Effective mass along ∇x from the ground state's density, in a hexagonal lattice with plane group p31m

In the infinite continuum, H = −∇² + (∇²√ρ)/√ρ has ground state √ρ, where

ρ = 1 − 0.15 C₁ + 0.25 C₂ + 0.08 C₃
C₁ = cos x + cos y + cos(x − y)
C₂ = sin(2x − y) − sin(x − 2y) − sin(x + y)
C₃ = cos(3x − 2y) + cos(3x − y) + cos(2x − 3y) + cos(2x + y) + cos(x − 3y) + cos(x + 2y)

The coordinates are the phases of the reciprocal basis vectors, in which ∇² = ∂x² + ∂x∂y + ∂y². For small k along ∇x the lowest band is φ|k|². Bound φ = m/m*, which is also a mean-field condensate's superfluid fraction at this density.

Bounds are rounded outwards (lower ones down, upper ones up). Percentages come from the printed numbers.

For periodic u, the state √ρ exp(iκ(x + u)) has energy κ²J, where J = ⟨ρ|∇(x + u)|²⟩ is a mean over the cell. The best u is exact to order κ², so φ = min J. Subdividing the cell proves 0.18 ≤ ρ ≤ 1.69, so φ ≥ 0.18. By Cauchy–Schwarz, any conserved current also gives a lower bound. A uniform one gives φ ≥ 1/⟨1/ρ⟩ ≥ 0.79. At fixed x, ρ averages to 1 − 0.15 cos x, so the best u(x) gives the harmonic mean of that, φ ≤ 0.989.

Any u has a residual r = ∇·ρ∇(x + u), and correcting it would lower J by exactly ⟨r (−∇·ρ∇)⁻¹ r⟩. Replacing ρ there by its extremes puts the minimum between J − R/0.18 and J − R/1.69, where R = ⟨r (−∇²)⁻¹ r⟩. These 32 waves are needed, with −∇²f = tf:

wave | t | mean square
f₁ = sin x | 1 | 1/2
f₂ = sin y + sin(x − y) | 1 | 1
f₃ = cos(2x − y) − cos(x + y) | 3 | 1
f₄ = sin(3x − y) + sin(2x + y) | 7 | 1
f₅ = sin(3x − 2y) + sin(x + 2y) | 7 | 1
f₆ = sin(2x − 3y) − sin(x − 3y) | 7 | 1
f₇ = cos y − cos(x − y) | 1 | 1
f₈ = sin(2x − y) + sin(x + y) | 3 | 1
f₉ = sin 2x | 4 | 1/2
f₁₀ = cos 2y − cos(2x − 2y) | 4 | 1
f₁₁ = sin 2y + sin(2x − 2y) | 4 | 1
f₁₂ = cos(3x − y) − cos(2x + y) | 7 | 1
f₁₃ = cos(3x − 2y) − cos(x + 2y) | 7 | 1
f₁₄ = cos(2x − 3y) − cos(x − 3y) | 7 | 1
f₁₅ = sin 3x | 9 | 1/2
f₁₆ = sin 3y + sin(3x − 3y) | 9 | 1
f₁₇ = sin(4x − 2y) + sin(2x + 2y) | 12 | 1
f₁₈ = cos(4x − y) − cos(3x + y) | 13 | 1
f₁₉ = sin(4x − y) + sin(3x + y) | 13 | 1
f₂₀ = cos(4x − 3y) − cos(x + 3y) | 13 | 1
f₂₁ = sin(4x − 3y) + sin(x + 3y) | 13 | 1
f₂₂ = cos(3x − 4y) − cos(x − 4y) | 13 | 1
f₂₃ = sin(3x − 4y) − sin(x − 4y) | 13 | 1
f₂₄ = cos 4y − cos(4x − 4y) | 16 | 1
f₂₅ = sin 4y + sin(4x − 4y) | 16 | 1
f₂₆ = cos(5x − 2y) − cos(3x + 2y) | 19 | 1
f₂₇ = cos(5x − 3y) − cos(2x + 3y) | 19 | 1
f₂₈ = sin(5x − y) + sin(4x + y) | 21 | 1
f₂₉ = sin(5x − 4y) + sin(x + 4y) | 21 | 1
f₃₀ = sin 5x | 25 | 1/2
f₃₁ = sin(6x − 3y) + sin(3x + 3y) | 27 | 1
f₃₂ = sin(6x − 2y) + sin(4x + 2y) | 28 | 1

∇x·∇C₁ = −f₁ − 0.5 f₂, ∇x·∇C₂ = 1.5 f₃ and ∇x·∇C₃ = −2.5 f₄ − 2 f₅ − 0.5 f₆. So u = 0 has r = 0.15 f₁ + 0.075 f₂ + 0.375 f₃ − 0.2 f₄ − 0.16 f₅ − 0.04 f₆ and R = 0.15²×(1/2)/1 + 0.075²×1/1 + 0.375²×1/3 + 0.2²×1/7 + 0.16²×1/7 + 0.04²×1/7 ≈ 0.07335, giving 0.592 ≤ φ ≤ 0.957, which gains nothing from below. Next vary u in f₁, f₂, f₃ and f₄.

−∇·(C₁∇f₁) = (1/4) f₂ + (3/4) f₈ + f₉
−∇·(C₂∇f₁) = (1/4) f₇ − (1/2) f₁₀ − (5/4) f₁₂
−∇·(C₃∇f₁) = (1/4) f₆ + (3/4) f₈ + (1/2) f₁₁ + (3/4) f₁₆ + (3/2) f₁₇ + (7/4) f₁₉
−∇·(C₁∇f₂) = (1/2) f₁ − (1/4) f₂ + (3/4) f₈ + f₁₁
−∇·(C₂∇f₂) = (1/4) f₇ − (1/2) f₁₀ − (5/4) f₁₃ + (5/4) f₁₄
−∇·(C₃∇f₂) = (1/4) f₄ − (1/4) f₅ + (3/4) f₈ + f₉ − (1/2) f₁₁ + (3/2) f₁₅ − (3/4) f₁₆ + (3/2) f₁₇ + (7/4) f₂₁ + (7/4) f₂₃
−∇·(C₁∇f₃) = −(3/4) f₇ − (3/2) f₁₀ + (9/4) f₁₂ + (9/4) f₁₃
−∇·(C₂∇f₃) = (3/4) f₈ − (9/2) f₁₅ − (9/4) f₁₆ + 3 f₁₇
−∇·(C₃∇f₃) = (3/4) f₇ − (3/4) f₁₃ − (3/4) f₁₄ − (9/4) f₁₈ + (9/4) f₂₂ − 3 f₂₄ + (15/4) f₂₆ + (15/4) f₂₇
−∇·(C₁∇f₄) = (13/4) f₅ + (9/4) f₈ + 5 f₉ + (15/2) f₁₅ + (9/2) f₁₇ + (19/4) f₁₉
−∇·(C₂∇f₄) = 2 f₁₀ + (11/4) f₁₂ + (17/4) f₂₀ − (23/4) f₂₆
−∇·(C₃∇f₄) = (1/4) f₂ + (7/4) f₅ + (7/4) f₆ + 3 f₁₇ + 4 f₂₅ + (21/4) f₂₈ + (21/4) f₂₉ + (25/2) f₃₀ + (27/4) f₃₁ + 7 f₃₂

With coefficients c₁, c₂, c₃ and c₄, J = 1 − 0.15 c₁ − 0.15 c₂ − 0.75 c₃ + 0.4 c₄ + 0.5 c₁² − 0.075 c₁c₂ + 1.0375 c₂² + 0.04 c₂c₄ + 3 c₃² + 7 c₄². Near its minimum, u = 0.16 f₁ + 0.08 f₂ + 0.12 f₃ − 0.03 f₄ has J ≈ 0.92988 and
r = −0.004 f₁ − 0.0014 f₂ + 0.015 f₃ + 0.0084 f₄ − 0.168825 f₅ − 0.039 f₆ − 0.0357 f₇ − 0.020025 f₈ − 0.0049 f₉ + 0.018 f₁₀ + 0.0088 f₁₁ + 0.111125 f₁₂ + 0.0727 f₁₃ − 0.0178 f₁₄ + 0.09165 f₁₅ + 0.0627 f₁₆ − 0.13185 f₁₇ + 0.0216 f₁₈ − 0.043775 f₁₉ + 0.031875 f₂₀ − 0.0112 f₂₁ − 0.0216 f₂₂ − 0.0112 f₂₃ + 0.0288 f₂₄ + 0.0096 f₂₅ − 0.079125 f₂₆ − 0.036 f₂₇ + 0.0126 f₂₈ + 0.0126 f₂₉ + 0.03 f₃₀ + 0.0162 f₃₁ + 0.0168 f₃₂.
Then R ≈ 0.01164 (its largest parts being 35% from f₅, 15% from f₁₂ and 12% from f₁₇), so 0.865 ≤ φ ≤ 0.923. The best u has the symmetry of ∇x·∇ρ, and all such waves up to a cutoff give:

symmetrized waves in u | J ≤ | φ ≥ | φ ≤ | width/(1 − φ) | time
14 with t ≤ 7 | 0.920 | 0.893 | 0.918 | 29% | 1 ms
34 with t ≤ 19 | 0.9147 | 0.9100 | 0.9142 | 4.8% | 1 ms
78 with t ≤ 43 | 0.91349 | 0.91302 | 0.91344 | 0.48% | 2 ms
175 with t ≤ 97 | 0.913353 | 0.913333 | 0.913351 | 0.021% | 5 ms
376 with t ≤ 211 | 0.91334694 | 0.91334665 | 0.91334691 | 0.00030% | 7 ms

So 1.09487423 ≤ m*/m ≤ 1.09487455. Second order in ρ − 1 gives 1 − 0.07335, which is provably too high, by about 15% of 1 − φ.

Changing the modulation gives:

ρ | second order | certified φ
1 − 0.075 C₁ + 0.125 C₂ + 0.04 C₃ | 0.9817 | [0.9809, 0.9810]
1 + 0.075 C₁ − 0.125 C₂ − 0.04 C₃ | 0.9817 | [0.9812, 0.9813]
1 + 0.25 C₂ + 0.08 C₃ | 0.9435 | [0.9391, 0.9392]
1 − 0.15 C₁ + 0.08 C₃ | 0.9735 | [0.9714, 0.9715]
1 − 0.15 C₁ + 0.25 C₂ | 0.9363 | [0.9291, 0.9292]